Testing a local energy checked on a grid for a sextic-plus-octic potential on the half-line

(a) A particle on the half-line x > 0, with ψ(0) = 0, has H = −d²/dx² + V with V = x⁸/2 + 2x⁶ (ħ²/2m = 1). E₀ is its lowest energy. Writing ψ = xf(x) makes f a radial function in 3 dimensions, with ∇²f = f″ + 2f′/x and weight x². Let C be the least value of Hξ/ξ at x = 1, 2 and 3, where ξ > 0 stands for f and has −ξ′/ξ = 2x³. Prove or refute the claim E₀ ≥ C.
(b) As in (a), with V = x⁸ + 2x⁶ and −ξ′/ξ = x⁴ + x.
(c) As in (a), with V = 9x⁸ + 2x⁶ and −ξ′/ξ = 3x⁴ − x.

Bounds are rounded outwards (lower ones down, upper ones up). Gaps and percentages come from the rounded numbers as printed.

(a) The local energy is x⁸/2 + 2x⁶ + 10x² − 4x⁶ = x⁸/2 − 2x⁶ + 10x², with the values
  x = 1: 1/2 − 2 + 10 = 17/2
  x = 2: 128 − 128 + 40 = 40
  x = 3: 6561/2 − 1458 + 90 = 3825/2
so C = 17/2 = 8.5. But as x → 0 it tends to 0, which is lower, so Barta's inequality with ξ does not give C.

The state f = e^(−ax²/2) has ⟨xⁿ⁺²⟩/⟨xⁿ⟩ = (n + 3)/(2a), and kinetic energy 3a/2. So ⟨H⟩ = 3a/2 + 945/(32a⁴) + 105/(4a³), which has a minimum near a = 2.98, and a = 3 gives E₀ ≤ 9/2 + 35/96 + 35/36 = 1681/288 < 5.84. That is less than C, so the claim is false.

A valid lower bound. For real W(x), integrating ‖f′ + Wf‖² by parts gives H = A†A + U, with A = d/dx + W and U = V + div W − W², where div W = W′ + 2W/x (it is enough to treat f that vanish near x = 0). As A†A ≥ 0, E₀ ≥ inf U, and a number lies under U if the difference can be written with no negative term. With W = bx³ + ax, U = x⁸/2 + (2 − b²)x⁶ − 2abx⁴ + (5b − a²)x² + 3a, and inf U is largest near a = 1.74 and b = 0.963. For W = 7x³/8 + 7x/4,
  div W = 35x²/8 + 21/4 and W² = 49x⁶/64 + 49x⁴/16 + 49x²/16
  U = x⁸/2 + 79x⁶/64 − 49x⁴/16 + 21x²/16 + 21/4
  U − 41/8 = x⁸/2 + 79x⁶/64 − 49x⁴/16 + 21x²/16 + 1/8 = (x² − 7/8)²(x⁴/2 + 716x²/343 + 8/49) + 481x⁶/21952 + 279x⁴/6272 ≥ 0
so E₀ ≥ 41/8 > 5.12.

So 5.12 ≤ E₀ ≤ 5.84, a gap of 13% of the zero-point energy. Numerically (uncertified) E₀ ≈ 5.532. On the same scale the lower bound misses it by 7.4%, and the upper by 5.6%. C = 8.5 lies above the numerical E₀ by 54% of that scale.

(b) The local energy is x⁸ + 2x⁶ + (6x³ + 3) − (x⁸ + 2x⁵ + x²) = 2x⁶ − 2x⁵ + 6x³ − x² + 3, with the values
  x = 1: 2 − 2 + 6 − 1 + 3 = 8
  x = 2: 128 − 64 + 48 − 4 + 3 = 111
  x = 3: 1458 − 486 + 162 − 9 + 3 = 1128
so C = 8. But as x → 0 it tends to 3, which is lower, so Barta's inequality with ξ does not give C.

The state f = e^(−ax²/2) has ⟨xⁿ⁺²⟩/⟨xⁿ⟩ = (n + 3)/(2a), and kinetic energy 3a/2. So ⟨H⟩ = 3a/2 + 945/(16a⁴) + 105/(4a³), which has a minimum near a = 3.18, and a = 3 gives E₀ ≤ 9/2 + 35/48 + 35/36 = 893/144 < 6.21. That is less than C, so the claim is false.

A valid lower bound. With W = bx⁴ + ax, U = (1 − b²)x⁸ + 2x⁶ − 2abx⁵ + 6bx³ − a²x² + 3a, and inf U is largest near a = 2.07 and b = 1.00. For W = x⁴ + 21x/10,
  div W = 6x³ + 63/10 and W² = x⁸ + 21x⁵/5 + 441x²/100
  U = 2x⁶ − 21x⁵/5 + 6x³ − 441x²/100 + 63/10
  U − 227/40 = 2x⁶ − 21x⁵/5 + 6x³ − 441x²/100 + 5/8 = (x − 1)²[x(x − 2/3)²(2x + 37/15) + 41x/135 + 1/4] + (27/50)(x − 5/6)² ≥ 0
so E₀ ≥ 227/40 > 5.67.

So 5.67 ≤ E₀ ≤ 6.21, a gap of 9.3% of the zero-point energy. Numerically (uncertified) E₀ ≈ 5.810. On the same scale the lower bound misses it by 2.4%, and the upper by 6.9%. C = 8 lies above the numerical E₀ by 38% of that scale.

(c) The local energy is 9x⁸ + 2x⁶ + (18x³ − 3) − (9x⁸ − 6x⁵ + x²) = 2x⁶ + 6x⁵ + 18x³ − x² − 3, with the values
  x = 1: 2 + 6 + 18 − 1 − 3 = 22
  x = 2: 128 + 192 + 144 − 4 − 3 = 457
  x = 3: 1458 + 1458 + 486 − 9 − 3 = 3390
so C = 22. But as x → 0 it tends to −3, which is lower, so Barta's inequality with ξ does not give C.

The state f = e^(−ax²/2) has ⟨xⁿ⁺²⟩/⟨xⁿ⟩ = (n + 3)/(2a), and kinetic energy 3a/2. So ⟨H⟩ = 3a/2 + 8505/(16a⁴) + 105/(4a³), which has a minimum near a = 4.40, and a = 4 gives E₀ ≤ 6 + 8505/4096 + 105/256 = 34761/4096 < 8.49. That is less than C, so the claim is false.

A valid lower bound. With W = ax, U = 9x⁸ + 2x⁶ − a²x² + 3a, and inf U is largest near a = 2.76. For W = 3x,
  div W = 9 and W² = 9x²
  U = 9x⁸ + 2x⁶ − 9x² + 9
  U − 5 = 9x⁸ + 2x⁶ − 9x² + 4 = (x² − 1/2)²(9x⁴ + 11x² + 3/4) + 8(x² − 11/16)² + 1/32 ≥ 0
so E₀ ≥ 5.

So 5.00 ≤ E₀ ≤ 8.49, a gap of 45% of the zero-point energy. Numerically (uncertified) E₀ ≈ 7.728. On the same scale the lower bound misses it by 35%, and the upper by 9.9%. C = 22 lies above the numerical E₀ by 185% of that scale.